An infinite doubly bridged ribbon of SrI₂, with a cell of 8.6 bohr and model ions

The chain runs along x with period a = 8.6 bohr, and each cell holds Sr at (0, 0, 0) and I at ±(1/2, 4.15, 0), given as (x/a, y, z) with y and z in bohr. The atoms are clamped model ions, with Z = 2, r_c = 1.95 for Sr, and Z = 7, r_c = 1 for I. They repel as point charges, and attract an electron by −Z[erf(2r/r_c + 2) + erf(2r/r_c − 2)]/2r. Electrons, N = 16 per cell, move in all of three-dimensional space with kinetic energy p²/2 and repulsion 1/r (atomic units). Bound the ground-state energy per cell, e, in the limit of long periodic supercells.

Bounds are rounded outwards (lower ones down, upper ones up). Gaps and percentages come from the printed numbers.

From below. Replace the repulsion by erf(r/s)/r with s = 1.7, which is smaller and has a positive Fourier transform. Its energy then lies above its tangent at any reference charge (Onsager). Neutralize each ion by Gaussian clouds ∝ exp(−r²/w²), with the charges Sr 2 (w = 4); I 7 (w = 1.9). The electrons become independent, and a cloud of charge q adds q erf(r/√(w² + s²))/r to its ion's potential, which makes it short-ranged:

r | 0.5 | 1 | 2 | 3 | 5
Sr | 0.45 | 0.34 | −0.044 | −0.18 | −0.041
I | 2.0 | −0.55 | −0.93 | −0.22 | −0.0078

The constants per cell are −N/(s√π) = −5.310 for the electrons' self-energy, −17.771 for the clouds', and 0.721 from the leftover repulsions Σqq′ erfc(d/√(w² + w′² + s²))/d between sites at distance d. They come from these pairs, at unrounded d:

pair | d | number per cell | energy
Sr–I | 5.976 | 4 | 0.701
I–I | 8.300 | 1 | 0.001
Sr–Sr | 8.600 | 1 | 0.018
I–I | 8.600 | 2 | 0.001
others | – | – | 0.0002

Neumann walls can only lower the levels, so cut space at a centred tube of cross-section 19 × 11. Outside it the potential exceeds −0.034, so nothing there lies below the Fermi level, −0.219. Each screened ion's potential is negative from the walls on, so adding its mirror images lowers the potential inside and makes it periodic. Those bands are certified with 3592 cosine and plane waves, where a Schur complement for the others costs 0.013, and on 18 k-points, where concavity in k costs 0.0033. With both allowances they sum to at least −5.122, and the occupied ones, with all but the farthest waves' part of that complement, are:

band | parity | near k = 0 | sampled range | electrons | energy
1 | even in y, even in z | −0.577 | −0.577 to −0.574 | 2 | −1.152
2 | odd in y, even in z | −0.574 | −0.574 to −0.571 | 2 | −1.145
3 | even in y, even in z | −0.253 | −0.259 to −0.251 | 2 | −0.507
4 | odd in y, even in z | −0.229 | −0.254 to −0.229 | 2 | −0.481
5 | even in y, even in z | −0.229 | −0.249 to −0.229 | 2 | −0.484
6 | even in y, odd in z | −0.229 | −0.229 to −0.223 | 2 | −0.452
7 | odd in y, even in z | −0.226 | −0.229 to −0.226 | 2 | −0.454
8 | odd in y, odd in z | −0.224 | −0.224 to −0.219 | 2 | −0.443
The energies total −5.118. Concavity, the farthest waves and rounding take off another 0.004.

From above. Take Bloch orbitals that vanish on the walls (3120 waves, periodic parts frozen around each of 6 k-points). Confining the electric field to the tube can only raise its energy (Thomson), which bounds the electrostatics by an Ewald sum over mirror images, whose cores only repel. The freezing damps exchange at separation r by no more than a factor 1 − (r/28)², and what lies beyond is negative and dropped.

trial state | kinetic | ions and Hartree ≤ | exchange ≤ | e ≤ | time
unpolarized | 6.797 | −25.624 | −4.513 | −23.34 | 8 s

The lower bound depends on the clouds as follows, each with its own s. The sums list the three constants in the order above, and gaps are relative to the trial state's exchange energy.

clouds | s | constants + bands | e ≥ | gap to −23.34, over 4.513 | time
points (w = 0) | 2.6 | −3.472 − 22.134 + 0.011 − 4.858 | −30.46 | 158% | 6 s
Sr 2 (w = 4); I 7 (w = 1.9) | 1.7 | −5.310 − 17.771 + 0.721 − 5.122 | −27.49 | 92% | 5 s

At fixed clouds, s trades two losses, measured here in the best trial state: the dropped repulsion erfc(r/s)/r, mirror images included, and the energy of the density's fluctuations about its mean.

s | dropped repulsion | fluctuations | constants + bands | e ≥
0.77 | 0.414 | 7.57 | −11.723 − 20.176 + 0.579 − 1.147 | −32.47
1.2 | 0.994 | 3.76 | −7.523 − 19.179 + 0.631 − 2.290 | −28.37
1.7 | 1.94 | 2.00 | −5.310 − 17.771 + 0.721 − 5.122 | −27.49
2.1 | 2.83 | 1.31 | −4.299 − 16.587 + 0.821 − 7.884 | −27.95
2.5 | 3.80 | 0.913 | −3.611 − 15.430 + 0.947 − 10.758 | −28.86

The walls can also be moved in. The spreads are the electrons' uncertified rms y and z.

tube | potential outside ≥ | e ≥ (Neumann) | spread | e ≤ (Dirichlet) | spread
15 × 7 | −0.37 | −29.07 | some at the floor | −22.70 | 4.14, 1.27
17 × 9 | −0.11 | −27.56 | 4.27, 1.43 | −23.23 | 4.20, 1.40
19 × 11 | −0.034 | −27.49 | 4.25, 1.40 | −23.34 | 4.23, 1.46

So −27.49 ≤ e ≤ −23.34, a gap of 0.259 per electron. Per cell it is 92% of the trial exchange energy and 18% of the upper bound's size. Narrowing the tube to 15 × 7 costs 1.58 below and 0.64 above, and there the proved floor outside, which is not sharp, limits the Fermi level. At s = 1.7 the two losses make up 46.7% and 48.2% of the gap, and the band sum's allowances 0.4%, which leaves 4.7% for the rest.